Frustrated array of π junctions at offset charge 1/2 on the zigzag chain: moment bootstrap

On the infinite zigzag chain (short bonds join i to i + 1, and long bonds i to i + 2), each site has a phase θ and an integer charge n = −i∂/∂θ. A site has 2 short bonds and 2 long bonds. With ν = n − 1/2 and θ_ij = θ_i − θ_j,
H = ½ Σ ν_i² + (2/3) Σ_short cos θ_ij + (1/3) Σ_long cos θ_ij.
Bound the ground-state energy per site, e.

Bounds and proved ranges are rounded outwards (lower ends down, upper ends up). Gaps come from the rounded bounds.

A first lower bound is an uncertainty relation. Let C + iS = −(2/3) Σ_short exp i(θ − θ_j) − (1/3) Σ_long exp i(θ − θ_j) around a site, so that C² + S² ≤ 4. For A = ν − i(0.4)S, A†A ≥ 0 reads ν² ≥ 0.4C − 0.16S². A site's energy is at least ½ν² − ½C ≥ 0.08C² − 0.3C − 0.32, so e ≥ −0.60125. Using instead ν² ≥ 1/4 and C ≤ 2 gives −7/8.

Trial states give the upper bounds −0.065 from a mean-field product with ⟨n⟩ = 0.50 and |⟨exp iθ⟩| = 0.70; −0.082 from a product of clusters of 3 sites; −0.070, −0.087, −0.097 and −0.098 from matrix-product states of bond dimension 2, 4, 8 and 12.

The bootstrap works with the moments of a large periodic lattice's ground state, which stays a ground state when averaged over the space group, complex conjugation, the global phase and (θ, ν) → (−θ, −ν). Let 1 be a neighbour of site 0 across a short bond and 2 be a neighbour across a long bond, with a prime for another such neighbour, and average over the choices. Products are Weyl-ordered. Then
e = ½⟨ν²⟩ + (2/3)⟨cos(θ₀ − θ₁)⟩ + (1/3)⟨cos(θ₀ − θ₂)⟩.
Minimizing this under constraints that the ground state obeys gives a lower bound. For any operators O, the matrix ⟨O†O′⟩ is positive (positivity), and ⟨[H, O]⟩ = 0 (stationarity). As no O can lower the energy, the matrix G(O, O′) = ½⟨O†[H, O′] + O′†[H, O]⟩ is positive too (stability). For example,
⟨[H, ν₀ exp i(θ₀ − θ₁)]⟩ = 1/3 + (1/3)⟨cos(θ₁ − θ₁′)⟩ + (1/3)⟨cos(θ₁ − θ₂)⟩ − ⟨ν₀ν₁ cos(θ₀ − θ₁)⟩ + ⟨ν₀² cos(θ₀ − θ₁)⟩ − (1/3)⟨cos(2θ₀ − 2θ₁)⟩ − (1/3)⟨cos(2θ₀ − θ₁ − θ₁′)⟩ − (1/3)⟨cos(2θ₀ − θ₁ − θ₂)⟩ = 0
⟨[H, ν₀ exp i(θ₀ − θ₂)]⟩ = 1/6 + (2/3)⟨cos(θ₁ − θ₂)⟩ + (1/6)⟨cos(θ₂ − θ₂′)⟩ − ⟨ν₀ν₂ cos(θ₀ − θ₂)⟩ + ⟨ν₀² cos(θ₀ − θ₂)⟩ − (1/6)⟨cos(2θ₀ − 2θ₂)⟩ − (2/3)⟨cos(2θ₀ − θ₁ − θ₂)⟩ − (1/6)⟨cos(2θ₀ − θ₂ − θ₂′)⟩ = 0
G(ν, ν) = −(2/3)⟨cos(θ₀ − θ₁)⟩ − (1/3)⟨cos(θ₀ − θ₂)⟩
G(exp(iθ), exp(iθ)) = 1/2
G(ν exp(iθ), ν exp(iθ)) = 1/8 + (3/2)⟨ν²⟩ − (2/3)⟨cos(θ₀ − θ₁)⟩ − (1/3)⟨cos(θ₀ − θ₂)⟩
G(exp(iθ), ν exp(iθ)) = 1/4 + ⟨ν²⟩

The first rung is positivity for the operators 1, ν₀, and ν_j and exp ±iθ_0j for the 4 neighbours j of site 0. Later rungs add stationarity and stability, which grow with the moments in use, and these groups of operators (not counting any that the first rung has):
phases (29 operators): exp iθ within seven steps
far (42 operators): ν and exp iθ_ij on bonds with an end within two steps
two-step (20 operators): exp iθ_ik for two-step paths ijk that contain site 0
doubles (44 operators): exp 2iθ_ij on bonds at site 0, and exp ±i(θ_ji + θ_jk) for paths ijk that contain site 0
kicks (26 operators): exp iθ_i times 1, ν_i, ν_j or exp iθ_ij on the same bonds
currents (16 operators): ν_i exp ±iθ_ij there
integers: ⟨O†N(N − 1)O′⟩ is positive for phase factors O, as N = n₀ or n₀ + n_j is a whole number
Each dual certificate is checked in interval arithmetic. Its residual is controlled by a priori bounds from ⟨ν²⟩ ≤ 2.3, which holds because e is at most the energy of n = 0.

Each row keeps the earlier constraints. Where there was a choice, the first column shows the gap that each candidate would leave, and the best was taken. Gaps to −0.098 are relative to the best trial state's gain over the state n = 0, which is 1/8 + 0.098 = 0.223.
gap if added | added | moments | largest matrix | e ≥ | gap | seconds (other candidates excluded)
– | first rung | 15 | 14 | −0.260 | 73% | 0.02
phases 73%, far 69%, two-step 55%, doubles 50%, kicks 47%, currents 48%, integers 69%, stationarity 73%, stability 73% | kicks | 50 | 26 | −0.202 | 47% | 0.03
phases 44%, far 46%, two-step 44%, doubles 44%, currents 47%, integers 43%, stationarity 47%, stability 47% | integers | 107 | 26 | −0.193 | 43% | 0.05
phases 38%, far 40%, two-step 39%, doubles 39%, currents 40%, stationarity 42%, stability 43% | phases | 179 | 50 | −0.182 | 38% | 0.09
far 36%, two-step 36%, doubles 35%, currents 34%, stationarity 35%, stability 37% | currents | 183 | 50 | −0.174 | 34% | 0.1
far 28%, two-step 28%, doubles 28%, stationarity 32%, stability 33% | two-step | 363 | 50 | −0.160 | 28% | 0.2
far 26%, doubles 24%, stationarity 26%, stability 26% | doubles | 541 | 94 | −0.151 | 24% | 0.6
far 22%, stationarity 22%, stability 22% | stationarity | 541 | 94 | −0.147 | 22% | 0.5
far 21%, stability 22% | far | 730 | 130 | −0.145 | 21% | 1
– | stability | 1246 | 130 | −0.144 | 21% | 4
The last rung has 132 stationarity equations. Its gap is 30% without integers, 28% without currents, 24% without doubles, 22% without two-step, 22% without far and still 21% without any one of stationarity, stability, kicks or phases.

Some optimal moments of the first and last rungs follow. They are uncertified, and quantities at an optimum use their unrounded values. Extremizing a moment on the last rung, with the energy held below the best trial state's, proves a range for it. A dash marks a first-rung moment that isn't in e, or a range that wasn't calculated.
moment | first rung | last rung | proved range
⟨ν²⟩ | 0.17 | 0.31 | 0.27 to 0.45
⟨cos(θ₀ − θ₁)⟩ | −0.36 | −0.32 | −0.50 to −0.13
⟨cos(θ₀ − θ₂)⟩ | −0.32 | −0.26 | −0.51 to 0.22
⟨ν₀ν₁⟩ | – | −0.076 | –
⟨cos(2θ₀ − 2θ₁)⟩ | – | −0.042 | –
At the last optimum, G(exp(iθ), ν exp(iθ))² ≤ G(exp(iθ), exp(iθ)) G(ν exp(iθ), ν exp(iθ)) reads 0.562² ≤ 0.500 × 0.893. In all, −0.144 ≤ e ≤ −0.098.

With kicks, integers, phases, currents and two-step added, at other Josephson couplings:
factor | e ≥ | trial state's e | ⟨ν²⟩
1/4 | 0.062 | 0.080 | 0.249 to 0.318
1/2 | −0.008 | 0.027 | 0.24 to 0.40
2 | −0.489 | −0.412 | 0.26 to 0.78
4 | −1.224 | −1.128 | 0.33 to 1.16